The size of the ground state of a donor with a Gaussian central cell, from energies alone

In the continuum in three dimensions, H = −½∇² + V(r) in atomic units, with V(r) = −1/r − 8e^(−4r²). Without its wavefunction, bound the ground state's kinetic energy ⟨T⟩, ⟨r²⟩, ⟨1/r⟩, the density at the origin, and the polarizability α, defined by the second-order shift −½αF² under a potential Fz. Each gap is relative to the middle of its interval.

Bounds are rounded outwards (lower ones down, upper ones up), and the least transition energy Δ is rounded down. Gaps and other percentages come from the printed numbers.

Validated node counts give −2.402259 < E < −2.402258 for the ground state, and put the lowest p level above −0.131285. So every dipole transition costs at least Δ = 2.27097. The Thomas–Reiche–Kuhn sum Σ(Eₙ − E)|⟨n|z|0⟩|² = 0.5 then gives ⟨r²⟩ ≤ 1.5/Δ ≤ 0.66052 and ⟨T⟩ ≥ 3Δ/4 ≥ 1.7032 (Bertlmann–Martin).

For any f, the ground-state energy E(δ) of H + δf is concave in δ, with slope ⟨f⟩ at 0. So ⟨f⟩ lies between (E(δ) − E)/δ and (E − E(−δ))/δ, which need only lower bounds on E(±δ) and the upper bound on E. A numerical wavefunction was used to choose the size of δ, but any δ gives valid bounds.

For f = T, which changes the mass:
δ | E(δ) above | lower | E(−δ) above | upper | gap
0.1 | −2.1058 | 2.96 | −2.7466 | 3.45 | 15%
0.02 | −2.339419 | 3.141 | −2.467003 | 3.238 | 3.0%
0.004 | −2.389541 | 3.179 | −2.415053 | 3.199 | 0.63%

For f = r², H − δf is unbounded below, which gives no upper bound:
δ | E(δ) above | lower
0.5 | −2.20635 | 0.391
0.1 | −2.360591 | 0.4166
0.02 | −2.393788 | 0.4235

For f = 1/r:
δ | E(δ) above | lower | E(−δ) above | upper | gap
0.1 | −2.15595 | 2.463 | −2.65580 | 2.536 | 2.9%
0.02 | −2.352415 | 2.492 | −2.452392 | 2.507 | 0.60%
0.004 | −2.392267 | 2.4977 | −2.412262 | 2.5010 | 0.13%

For f = V′ = 1/r² + 64r e^(−4r²):
δ | E(δ) above | lower | E(−δ) above | upper | gap
0.01 | −2.2071 | 19.5 | −2.6090 | 20.7 | 6.0%
0.002 | −2.362314 | 19.97 | −2.442662 | 20.21 | 1.2%
0.0004 | −2.394233 | 20.062 | −2.410303 | 20.113 | 0.25%

From ⟨T⟩ ≤ 3.199, Heisenberg's inequality gives ⟨r²⟩ ≥ 1.125/⟨T⟩ ≥ 0.35167, and its Coulomb version gives ⟨1/r⟩ ≤ √(⟨T⟩/0.5) ≤ 2.5295. The first is exact for a Gaussian and the second for an exponential. At the uncertified true values, ⟨T⟩ ≈ 3.1890, ⟨r²⟩ ≈ 0.42544 and ⟨1/r⟩ ≈ 2.4994, these two inequalities miss by 17% and 1.0%, while the sum rule misses ⟨r²⟩ by 55% and ⟨T⟩ by 47%.

Altogether 0.4235 ≤ ⟨r²⟩ ≤ 0.66052. Since α = 2Σ|⟨n|z|0⟩|²/(Eₙ − E), Cauchy–Schwarz with the sum rule gives α ≥ ⟨r²⟩²/2.25 ≥ 0.07 (Kirkwood), and replacing each denominator by Δ gives α ≤ 2⟨r²⟩/(3Δ) ≤ 0.20. By Schwinger's identity, |ψ(0)|² = ⟨V′⟩/(2π) is between 3.1929 and 3.2011.

The same steps for other parameters, each with its own small δ:
- V = −1/r − 2e^(−r²) has Δ = 1.1564 and 0.8673 ≤ ⟨T⟩ ≤ 1.307, so 0.8607 ≤ ⟨r²⟩ ≤ 1.298, which miss the uncertified 1.0138 by 15% and 28%. Concavity gives ⟨r²⟩ ≥ 1.006, so 0.449 ≤ α ≤ 0.749.
- V = −1/r − 2e^(−4r²) has Δ = 0.60229 and 0.4517 ≤ ⟨T⟩ ≤ 0.9734, so 1.155 ≤ ⟨r²⟩ ≤ 2.491, which miss the uncertified 1.6421 by 30% and 52%. Concavity gives ⟨r²⟩ ≥ 1.628, so 1.17 ≤ α ≤ 2.76.
- V = −1/r − 8e^(−0.25r²) has Δ = 2.3508 and 1.763 ≤ ⟨T⟩ ≤ 1.9, so 0.5921 ≤ ⟨r²⟩ ≤ 0.6381, which miss the uncertified 0.62302 by 5.0% and 2.4%. Concavity gives ⟨r²⟩ ≥ 0.6210, so 0.171 ≤ α ≤ 0.181.
- V = −1/r − 8e^(−r²) has Δ = 3.4626 and 2.596 ≤ ⟨T⟩ ≤ 2.872, so 0.3917 ≤ ⟨r²⟩ ≤ 0.4333, which miss the uncertified 0.41495 by 5.6% and 4.4%. Concavity gives ⟨r²⟩ ≥ 0.4135, so 0.0759 ≤ α ≤ 0.0835.